A moment bootstrap for the Hubbard model on a two-dimensional net with 16-rings and five sites per cell at n = 1

Spin-½ electrons move on an infinite two-dimensional lattice with sites A, B, C, D and E in each cell. Each cell's bonds, with the far end's cell offset in brackets, are of two types:
  α: A–E, B–C, A–E(0,1), B–C(1,1)
  β: B–D, D–E
Coordination numbers are 2 for A, C and D, and 3 for B and E.

  H = −Σ_bonds t T_ij + Σ_sites (U/2) q_i²,

with T_ij = Σ_σ (c†_iσ c_jσ + h.c.) and q_i = n_i − 1. Here t = 1 and U = 5. There is n = 1 electron per site, and e is the ground-state energy per site. Which families of operators raise the lower bound on e most?

Bounds on e are rounded outwards (lower ones down, upper ones up). Gaps and percentages come from the rounded bounds.

For any operators O_a, the matrix ⟨O_a† O_b⟩ is positive semidefinite. The expectation values (moments) of a ground state averaged over the symmetries of H, particle–hole included, obey this. So the least energy of all symmetric moments that do, and that have the given density, is a lower bound, which a sum of squares certifies. Sites are named by position, so B10 is site B of cell (1,0). The equations of motion
  [c↑(A00), H] = 5(n↓(A00) − ½) c↑(A00) − [c↑(E00) + c↑(E01)],
  [c↑(B00), H] = 5(n↓(B00) − ½) c↑(B00) − [c↑(C00) + c↑(D00) + c↑(C11)],
  [c↑(D00), H] = −[c↑(B00) + c↑(E00)] + 5(n↓(D00) − ½) c↑(D00)
suggest which O to try.

Positive density matrices on single bonds, kept throughout, give e ≥ −1.4561. At that optimum the amplitudes g = ⟨c†_i↑ c_j↑⟩ around site B have Σg² = 3 × 0.4435² ≈ 0.590, above Pauli's limit ⟨n↑⟩(1 − ⟨n↑⟩) = 0.500 × 0.500 ≈ 0.250. Operators are taken from windows: those of radius 0 to 4, counted in bonds, around the sites A00 E00 hold 2, 5, 9, 15 and 23 sites. Taking as O every c_i and c†_i in the largest window gives −1.1114. That optimum has Σg² = 3 × 0.274² ≈ 0.225. The site is empty, spin up, spin down or doubly occupied with probabilities 0.041, 0.459, 0.459 and 0.041, for which Cauchy–Schwarz allows 0.459(√0.041 + √0.041)² ≈ 0.075, so no state has these moments. Adding b_iσ = (2n_i,−σ − 1)c_iσ gives −0.6758. With windows of radius 0, 1, 2, 3 and 4 this bound is −1.4561, −0.7547, −0.6855, −0.6771 and −0.6758.

Upper bounds come from trial states. Uncorrelated sites, filled at random so as to minimize just the on-site terms, have energy 0. A Hartree–Fock state (local spins up to 0.43, a net spin of 0.10 per site) gives e ≤ −0.4520. Separate strips holding 17/18 of the bonds, in matrix-product states of bond dimension 120, give e ≤ −0.4974. A gap is the distance from a lower bound to −0.4974, relative to the energy 0.4974 gained over the uncorrelated sites.

Each round now tries every remaining family and keeps the best. One-site operators fill the window of radius 4, and the others that of radius 3, which has 14 bonds. Here a pair i, j is a bond; a triple i, j, k is any three connected sites; l is two bonds from i; S is the spin. Adjoints and all spin components are included. The 4-site ρ is the density matrix of the sites A00 B00 D00 E00. A ground state also has ⟨[H, O]⟩ = 0, which is tried for number-conserving O of low degree whose equation needs no new moments. Trials above a size limit were skipped. Each entry is the rise of the rounded lower bound, in percent of the distance 0.1784 from −0.6758 to the upper bound, and 0 stands for anything under 0.05.
family | new moments at first | round 1 | round 2 | round 3
{n_i, n_i², S_i, c†_i c_j} | 364 | 0 | 0 | 0
{c_i c_i, c_i c_j} | 120 | 0 | 0 | 0
q_i c_j | 200 | 14.5 | 0.6 | 0.5
S_i c_j | 248 | 48.3 | kept | kept
c†_i c_j c_j | 199 | 3.8 | 0.4 | 0.3
S_i S_j | 92 | 0 | 0 | 0
q_i q_j | 36 | 0 | 0 | 0
c†_i c_j c_k | 1386 | 9.6 | not tried | not tried
S_i c_l | 356 | 18.7 | 6.7 | kept
4-site ρ | 444 | 6.1 | 2.1 | 0.5
⟨[H, O]⟩ = 0 | 0 | 0 | 0.1 | 0.1
Most of what q_i c_j offered in round 1 is also supplied by S_i c_j.

In the ladder each row adds to those above it. The last columns are some uncertified means at one optimum. Sums and limits use their unrounded values.
added | moments | largest matrix | seconds for this solve alone | lower bound | gap | q_i² on A and C | T_ij on α | T_ij on β | S_i·S_j on α | S_i·S_j on β | Σg² | its Cauchy–Schwarz limit
bonds only | 15 | 4 | <0.1 | −1.4561 | 193% | 0.269 | 1.774 | 1.774 | −0.548 | −0.548 | 0.590 | 0.197
c_i | 40 | 23 | <0.1 | −1.1114 | 123% | 0.082 | 1.097 | 1.097 | −0.689 | −0.689 | 0.225 | 0.075
b_i | 108 | 46 | <0.1 | −0.6758 | 36% | 0.126 | 0.878 | 0.878 | −0.486 | −0.485 | 0.145 | 0.153
S_i c_j | 356 | 74 | 0.2 | −0.5896 | 19% | 0.146 | 0.834 | 0.847 | −0.288 | −0.295 | 0.132 | 0.157
S_i c_l | 936 | 108 | 0.9 | −0.5777 | 16% | 0.144 | 0.826 | 0.834 | −0.277 | −0.283 | 0.129 | 0.160
q_i c_j | 1346 | 136 | 2 | −0.5768 | 16% | 0.144 | 0.825 | 0.832 | −0.277 | −0.283 | 0.128 | 0.160
A spin with three neighbours has Σ_j S_i·S_j ≥ −1.25. In the row 'b_i', site B holds a spin with probability 0.811, which allows −1.014, yet the sum is −1.457. The later rows respect this to 0.01 at that site.

From the bound −0.5768 after round 3, leaving out c_i costs 0.1252; b_i costs 0.1224; S_i c_j costs 0.0427; S_i c_l costs 0.0118; q_i c_j costs 0.0009.

The gap 0.0794 of the best bound splits among the terms of H by the difference of their uncertified means:
term | coefficient per site | mean in the bound | in the best trial state | part of the gap
q_i² on A and C | 1 | 0.144 | 0.124 | −0.020
q_i² on B and E | 1 | 0.200 | 0.180 | −0.020
q_i² on D | 0.5 | 0.145 | 0.142 | −0.002
T_ij on α bonds | −0.8 | 0.825 | 0.689 | 0.109
T_ij on β bonds | −0.4 | 0.832 | 0.802 | 0.012

Result: −0.5768 ≤ e ≤ −0.4974, a gap of 16%. The best mean-field energy found, −0.4520, is too high by 0.0454 to 0.1248.